An electron in a layer with an electric field: Temple and Lehmann bounds

In effective atomic units, H = −½ d²/dz² + 0.25z acts in the 1D continuum region 0 < z < 3, with ψ = 0 on both walls. The electric force is 0.25, towards the left wall. Enclose E, the lowest level.

Bounds, including intermediate ones, are rounded outwards (lower ones down, upper ones up). Gaps and percentages come from the printed numbers.

If E < ρ ≤ E₂, the second level, then (H − E)(H − ρ) ≥ 0. That gives Temple's E ≥ ⟨H⟩ − variance/(ρ − ⟨H⟩) whenever ⟨H⟩ < ρ. Since 0.25z ≥ 0, and the second level without it is at least 2.193, E₂ ≥ 2.193. Rounding down, take ρ = 2.1.

Put z = 3x and write ψ = f(x). On 0 < x < 1,
  Hf = [−2f″ + 27x f]/36.
The measure is dx, and f needs f(0) = 0 and f(1) = 0. The first three basis functions are
  f₁ = x − x²,  Hf₁ = 1/9 + (3/4)x² − (3/4)x³
  f₂ = x² − x³,  Hf₂ = −1/9 + (1/3)x + (3/4)x³ − (3/4)x⁴
  f₃ = x³ − x⁴,  Hf₃ = −(1/3)x + (2/3)x² + (3/4)x⁴ − (3/4)x⁵
i, j | ⟨fᵢ, fⱼ⟩ | ⟨fᵢ, Hfⱼ⟩ | ⟨Hfᵢ, Hfⱼ⟩
1, 1 | 1/30 | 67/2160 | 1433/45360
1, 2 | 1/60 | 31/1890 | 6983/362880
2, 2 | 1/105 | 359/30240 | 4157/181440
1, 3 | 1/105 | 101/10080 | 557/36288
2, 3 | 1/168 | 43/5040 | 1499/72576
3, 3 | 1/252 | 23/3360 | 3643/166320

Alone, f₁ has ⟨H⟩ = 67/72 ≈ 0.93056 and variance 0.081818. Subtracting 0.081818/1.1694 ≈ 0.06997 gives E ≥ 0.8605.
The 2×2 secular equation 6048ε² − 22008ε + 15121 = 0 has roots 0.91933 and 2.7196 (rounded up), so E ≤ 0.91933. Lehmann's vector, which maximizes the Temple bound, is near
  f = 3f₁ − f₂ = 3x − 4x² + x³,
  Hf = 4/9 − (1/3)x + (9/4)x² − 3x³ + (3/4)x⁴,
with ⟨H⟩ = 5825/6336 ≈ 0.9193 and variance 0.070095. Subtracting 0.070095/1.1807 ≈ 0.0594 gives E ≥ 0.8599.
The 3×3 secular equation 6912ε³ − 66912ε² + 168800ε − 103603 = 0 has roots 0.91307, 2.7101 and 6.0575 (rounded up), so E ≤ 0.91307. Lehmann's vector is near
  f = 5f₁ + 4f₂ − 5f₃ = 5x − x² − 9x³ + 5x⁴,
  Hf = 1/9 + 3x + (5/12)x² − (3/4)x³ − (27/4)x⁴ + (15/4)x⁵,
with ⟨H⟩ = 28739/31368 ≈ 0.91619 and variance 0.0090033. Subtracting 0.0090033/1.1838 ≈ 0.00761 gives E ≥ 0.90858.

More polynomials close the gap, which is given relative to Δ = E₂ − E ≈ 1.66:
functions | Ritz upper | Temple with Ritz's vector | Lehmann lower | gap/Δ | seconds
1 | 0.931 | 0.860 | 0.860 | 0.043 | 0.001
2 | 0.920 | 0.859 | 0.864 | 0.034 | 0.002
3 | 0.9131 | 0.9009 | 0.9090 | 0.0025 | 0.003
4 | 0.912245 | 0.912132 | 0.912192 | 3.2e-5 | 0.004
6 | 0.9122423 | 0.9122398 | 0.9122412 | 6.6e-7 | 0.007
8 | 0.9122422042 | 0.9122421979 | 0.9122422018 | 1.4e-9 | 0.01

The lower bound that each floor gives, with three functions (the last is min Hψ/ψ for a polynomial with one node):
floor | ρ | Lehmann
potential's minimum | 2.193 | 0.90971
local energy | 2.57 | 0.91207
At ρ = 2.1, raising the lower bound from 0.9090 to 0.9122422018 closes 79% of the 3-function gap.

Local-energy bounds on the same level with ∂ψ/∂z = −σψ at z = 3:
σ | lower | upper
0 | 0.6405 | 0.6406
0.3 | 0.6977 | 0.6978
3 | 0.8442 | 0.8443
∞ (ψ = 0) | 0.9122 | 0.9123